Moment bounds for ions of spin 1 and 3/2 joined by a ligand at 105°

The cluster has seven orbitals and nine electrons, with model parameters in eV:
- ion A: orbitals d₁ and d₂ at ε = −10; U = 8, J = 1
- ligand L: orbitals x and y at ε = −8; U = 4, J = 0.8
- ion B: orbitals d₁, d₂ and d₃ at ε = −16; U = 8, J = 1
Each atom has Σ εᵢnᵢ + U Σ nᵢ↑nᵢ↓, plus Kanamori's (U − 5J/2)nᵢnⱼ − 2J Sᵢ·Sⱼ + J(c†ᵢ↑c†ᵢ↓cⱼ↓cⱼ↑ + h.c.) for each pair of its orbitals. The hopping −t Σσ (c†ᵢσ cⱼσ + h.c.) has t = 0.48 for A(d₁)–L(x); t = −0.48 for B(d₁)–L(x); t = 0.37 for A(d₁)–L(y) and B(d₁)–L(y); t = −0.1 for A(d₁)–B(d₁).

E(S) is this finite model's lowest energy with total spin S, measured from −64 eV, the rounded minimum without hopping. Do high-degree operators on single atoms or bilinears between atoms give the better lower bound?

Bounds are rounded outwards (lower ones down, upper ones up). Gaps and percentages come from the printed numbers, and those marked ≤ are rounded up.

Writing n(s) for n electrons with spin s, the interacting atoms have these lowest energies at and near their fillings:
- A: 1(1/2) at −10; 2(0) at −13; 2(1) at −15; 3(1/2) at −11
- L: 2(0) at −12.8; 2(1) at −14.4; 3(1/2) at −16; 4(0) at −16
- B: 2(0) at −25; 2(1) at −27; 3(1/2) at −30; 3(3/2) at −33; 4(0) at −27; 4(1) at −29

Without hopping, a lowest state has 2(1) on A, 4(0) on L and 3(3/2) on B, at −15 − 16 − 33. With it, numerical eigenvectors give E(1/2) ≤ −0.18010, E(3/2) ≤ −0.18004 and E(5/2) ≤ −0.17992. For certified lower bounds we minimize ⟨H⟩ over symmetric moments that make ⟨X†Y⟩ positive semidefinite for X and Y in one list for the whole cluster, in a state annihilated by Σnᵢ − 9, by the total Sᶻ − S and S⁺, and by operators that lead to an impossible sector. The list always has 1, c, c† and the bilinears within each atom.

One route adds the bilinears between atoms, which gives the D, Q and G conditions. The other makes each interacting atom's density matrix positive, and adds the spin-½ parts of its cubic operators c†cc and quintic ones c†c†ccc, with adjoints, in which just one orbital, a hopping one, appears an odd number of times. For example, with A's orbitals numbered in order, the commutator of c₁↑ with that atom's energy is −10c₁↑ + 8n₁↓c₁↑ + 5n₂↑c₁↑ + 6n₂↓c₁↑ − S⁻₂c₁↓ + c†₁↓c₂↓c₂↑. Spin dressing adds Sᶻc↑ + S⁻c↓, with an ion's spin and another atom's hopping electron.

constraints | moments for each S | seconds | E(1/2) ≥ | E(3/2) ≥ | E(5/2) ≥ | gap/|E(1/2)|
atomic density matrices | 211, 211, 211 | 0.9 | −0.310 | −0.2469 | −0.18051 | 72%
those + cubic | 451, 451, 451 | 2.6 | −0.1854 | −0.1849 | −0.17993 | 2.9%
those + cubic + quintic | 1335, 1335, 1335 | 27 | −0.1848 | −0.1842 | −0.17993 | 2.6%
DQG | 359, 359, 359 | 1.4 | −0.18018 | −0.18005 | −0.17993 | 0.044%
DQG + atomic density matrices | 409, 409, 409 | 3.2 | −0.18017 | −0.18005 | −0.17993 | 0.039%
both routes | 1453, 1453, 1453 | 46 | −0.18016 | −0.18005 | −0.17993 | 0.033%
both + spin dressing | 1807, 1807, 1807 | 90 | −0.18014 | −0.18005 | −0.17993 | ≤0.03%

For the doublet, which hopping takes down to −0.180 eV, DQG ends within 0.08 meV, while the atomic route leaves 4.7 meV. These are some uncertified optimal moments for S = 1/2, each rounded on its own, where a hop is Σσ (c†c + h.c.).

mean of | first row | with cubic | DQG | last row | trial state, symmetrized
electrons in A(d₁) | 1.000 | 1.014 | 1.021 | 1.021 | 1.021
electrons in A(d₂) | 1.000 | 1.008 | 1.000 | 1.000 | 1.000
electrons in L(x) | 1.995 | 1.973 | 1.974 | 1.974 | 1.974
electrons in L(y) | 1.968 | 1.983 | 1.984 | 1.984 | 1.984
electrons in B(d₁) | 1.000 | 1.017 | 1.021 | 1.021 | 1.021
electrons in B(d₂) | 1.018 | 1.002 | 1.000 | 1.000 | 1.000
spin squared on A | 1.999 | 1.971 | 1.974 | 1.974 | 1.974
spin squared on B | 3.684 | 3.711 | 3.713 | 3.713 | 3.713
hop A(d₁)–L(x) | 0.038 | 0.226 | 0.221 | 0.221 | 0.221
hop A(d₁)–L(y) | 0.343 | 0.188 | 0.181 | 0.181 | 0.180
hop A(d₁)–B(d₁) | −1.686 | −0.092 | −0.042 | −0.041 | −0.041
hop L(x)–B(d₁) | −0.037 | −0.225 | −0.221 | −0.221 | −0.221
spin product of A and B | −2.456 | −2.454 | −2.456 | −2.456 | −2.456

Scaling every hopping changes the comparison as follows, leaving out S = 5/2 (within 1 meV throughout).

S | factor | E(S) ≤ | with cubic | gap | DQG | gap
1/2 | 0.25 | −0.011607 | −0.01175 | 1.2% | −0.011629 | 0.19%
1/2 | 0.5 | −0.046096 | −0.04690 | 1.7% | −0.046152 | 0.12%
1/2 | 2 | −0.6692 | −0.7171 | 7.2% | −0.6708 | 0.24%
1/2 | 4 | −2.2170 | −2.544 | 15% | −2.2270 | 0.45%
3/2 | 0.25 | −0.011558 | −0.01173 | 1.5% | −0.011560 | ≤0.02%
3/2 | 0.5 | −0.045964 | −0.04680 | 1.8% | −0.045966 | ≤0.01%
3/2 | 2 | −0.67137 | −0.7058 | 5.1% | −0.67145 | ≤0.02%
3/2 | 4 | −2.23039 | −2.448 | 9.8% | −2.23087 | 0.022%